Building the Kantorovich potential of six electrons on 12 sites of a honeycomb lattice

A finite lattice model has six electrons, at most one per site. Along two unit vectors at 60°, the sites are A (3,0), B (4,0), C (1,1), D (2,1), E (4,1), F (5,1), G (0,2), H (2,2), J (3,2), K (5,2), L (4,3), M (4,4):

      A B
   C D   E F
  G   H J   K
           L
            M

The softened Coulomb pair energy 200/√(r² + 1) is rounded to w = 141, 100, 89, 71, 63, 55, 53, 49, 45, 43, 39, 38, 37 at squared distances r² = 1, 3, 4, 7, 9, 12, 13, 16, 19, 21, 25, 27, 28. The mean occupations are ρ = A 0.3, B 0.35, C 0.25, D 0.3, E 0.45, F 0.5, G 0.25, H 0.4, J 0.5, K 0.8, L 0.95, M 0.95. A plan is a mixture of configurations (lists of occupied sites) with these means, and V is the least mean repulsion of any plan. No quantum state with these occupations has less.

The pair energies are
    B   C   D   E   F   G   H   J   K   L   M
A 141 100 141 100  71  71 100  89  55  53  43
B      71 100 141 100  55  89 100  71  63  49
C         141  63  49 141 100  71  43  45  38
D              89  63 100 141 100  53  55  45
E                 141  53 100 141 100  89  63
F                      43  71 100 141 100  71
G                          89  63  39  43  37
H                             141  63  71  55
J                                  89 100  71
K                                     141 100
L                                         141

Given any potential u on the sites, call a configuration's repulsion minus its sum of u its net energy. If c is the lowest of the 924 net energies, averaging gives V ≥ c + Σ u_i ρ_i. Start from the Hartree potential Σ_{j≠i} w_ij ρ_j, rounded: u = A 435, B 466, C 374, D 453, E 540, F 515, G 325, H 472, J 529, K 492, L 492, M 398. The lowest is ACFJKM, with c = 1131 − 435 − 374 − 515 − 529 − 492 − 398 = −1612, so V ≥ −1612 + 2797.15 = 1185.15.

If every lowest configuration has at most k electrons in a set S, but ρ(S) > k, raising u on S by δ gains δ(ρ(S) − k), until a fuller configuration ties. Each step scans many sets for an S with a large gain. It lists the configurations that are lowest, then one that ties with them soonest and its present net energy.
1. S = KLM has ρ = 2.7 but gets 2 from ACFJKM. BCJKLM has 3 there, at 1193 − 466 − 374 − 529 − 492 − 492 − 398 = −1558, so δ = 54. Now u = (435, 466, 374, 453, 540, 515, 325, 472, 529, 546, 546, 452), c = −1720, V ≥ 1222.95.
2. S = FKLM has ρ = 3.2 but gets 3 from ACFJKM, BCJKLM. AFHKLM has 4 there, at 1276 − 435 − 515 − 472 − 546 − 546 − 452 = −1690, so δ = 30. Now u = (435, 466, 374, 453, 540, 545, 325, 472, 529, 576, 576, 482), c = −1810, V ≥ 1228.95.
3. S = EFJKL has ρ = 3.2 but gets 3 from ACFJKM, AFHKLM, BCJKLM. DFJKLM has 4 there, at 1370 − 453 − 545 − 529 − 576 − 576 − 482 = −1791, so δ = 19. Now u = (435, 466, 374, 453, 559, 564, 325, 472, 548, 595, 595, 482), c = −1867, V ≥ 1232.75.
4. S = BEFGHJLM has ρ = 4.35 but gets at most 4 from ACFJKM, AFHKLM, BCJKLM, DFJKLM. BCFJLM has 5 there, at 1169 − 466 − 374 − 564 − 548 − 595 − 482 = −1860, so δ = 7. Now u = (435, 473, 374, 453, 566, 571, 332, 479, 555, 595, 602, 489), c = −1895, V ≥ 1235.2.
5. S = BDGH has ρ = 1.3 but gets 1 from AFHKLM, BCFJLM, BCJKLM, DFJKLM. BDFKLM has 2 there, at 1293 − 473 − 453 − 571 − 595 − 602 − 489 = −1890, so δ = 5. Now u = (435, 478, 374, 458, 566, 571, 337, 484, 555, 595, 602, 489), c = −1900, V ≥ 1236.7.
6. S = EHJ has ρ = 1.35 but gets at most 1 from AFHKLM, BCFJLM, BCJKLM, BDFKLM, DFJKLM. CEHKLM has 2 there, at 1212 − 374 − 566 − 484 − 595 − 602 − 489 = −1898, so δ = 2. Now u = (435, 478, 374, 458, 568, 571, 337, 486, 557, 595, 602, 489), c = −1902, V ≥ 1237.4.
7. S = BEFGHJKL has ρ = 4.2 but gets 4 from AFHKLM, BCFJLM, BCJKLM, CEHKLM, DFJKLM. AFGJKL has 5 there, at 1198 − 435 − 571 − 337 − 557 − 595 − 602 = −1899, so δ = 3. Now u = (435, 481, 374, 458, 571, 574, 340, 489, 560, 598, 605, 489), c = −1914, V ≥ 1238.
8. S = ABDEGHJM has ρ = 3.5 but gets 3 from AFGJKL, AFHKLM, BCFJLM, BCJKLM, CEHKLM, DFJKLM. AEHKLM has 4 there, at 1274 − 435 − 571 − 489 − 598 − 605 − 489 = −1913, so δ = 1. Now u = (436, 482, 374, 459, 572, 574, 341, 490, 561, 598, 605, 490), c = −1917, V ≥ 1238.5.
9. S = BEFKL has ρ = 3.05 but gets at most 3 from AEHKLM, AFGJKL, AFGJKM, AFHKLM, BCFJLM, BCJKLM, BDJKLM, BFGJKM, BFGJLM, CEHKLM, DEGKLM, DFJKLM. BDFKLM has 4 there, at 1293 − 482 − 459 − 574 − 598 − 605 − 490 = −1915, so δ = 2. Now u = (436, 484, 374, 459, 574, 576, 341, 490, 561, 600, 607, 490), c = −1923, V ≥ 1238.6.

The lowest configurations can now be mixed into ρ, and such a plan attains the bound:
probability | configuration | repulsion | sum of u
0.25 | AEHKLM | 1274 | 3197
0.15 | CEHKLM | 1212 | 3135
0.15 | DFJKLM | 1370 | 3293
0.1 | BCFJLM | 1169 | 3092
0.1 | BFGJLM | 1136 | 3059
0.05 | AFGJKL | 1198 | 3121
0.05 | BDFKLM | 1293 | 3216
0.05 | BDJKLM | 1278 | 3201
0.05 | BFGJKM | 1129 | 3052
0.05 | DEGKLM | 1148 | 3071
Hence V = 0.25·1274 + 0.15·1212 + 0.15·1370 + 0.1·1169 + 0.1·1136 + 0.05·1198 + 0.05·1293 + 0.05·1278 + 0.05·1129 + 0.05·1148 = 1238.6, which is 159.63 below the mean field, Σ_{i<j} w_ij ρ_i ρ_j = 1398.23. Relative to that 159.63, the gap was 33% initially, 6.0% after step 2, 1.2% after step 5, 0.38% after step 7 and 0.063% after step 8.

Since c doesn't depend on ρ, the same u is a tangent bound for every other density:
charge moved | tangent bound | exact | an optimal plan
0.1 from F to C | 1238.6 − 0.1·202 = 1218.4 | 1218.5 | 0.2 CEHKLM + 0.15 AEHKLM + 0.15 BCFJLM + 0.15 BDJKLM + 0.1 DEGKLM + 0.05 AFGJKL + 0.05 AFGJKM + 0.05 AFHKLM + 0.05 BFGJLM + 0.05 DFJKLM
0.15 from A to D | 1238.6 + 0.15·23 = 1242.05 | 1242.65 | 0.25 CEHKLM + 0.175 DFJKLM + 0.125 AEHKLM + 0.125 BDFJLM + 0.075 BFGJLM + 0.075 DEGKLM + 0.05 BDJKLM + 0.05 BFGJKM + 0.025 AFGJKL + 0.025 BDFKLM + 0.025 BFGHKL
0.2 from G to D | 1238.6 + 0.2·118 = 1262.2 | 1263.9 | 0.25 AEHKLM + 0.15 BDFJLM + 0.15 CEHKLM + 0.15 DFJKLM + 0.05 ACFJKL + 0.05 BCFJLM + 0.05 BDFJKM + 0.05 BDFKLM + 0.05 BDJKLM + 0.05 DEGKLM
0.55 from M to E | 1238.6 + 0.55·84 = 1284.8 | 1312.55 | 0.15 CEFHKL + 0.15 DEFJLM + 0.1 AEFHKL + 0.1 AEGJKL + 0.1 BCEJKL + 0.1 BDEKLM + 0.1 BEGJKL + 0.05 AEFHLM + 0.05 AEHKLM + 0.05 BEGHKL + 0.05 DEFJKM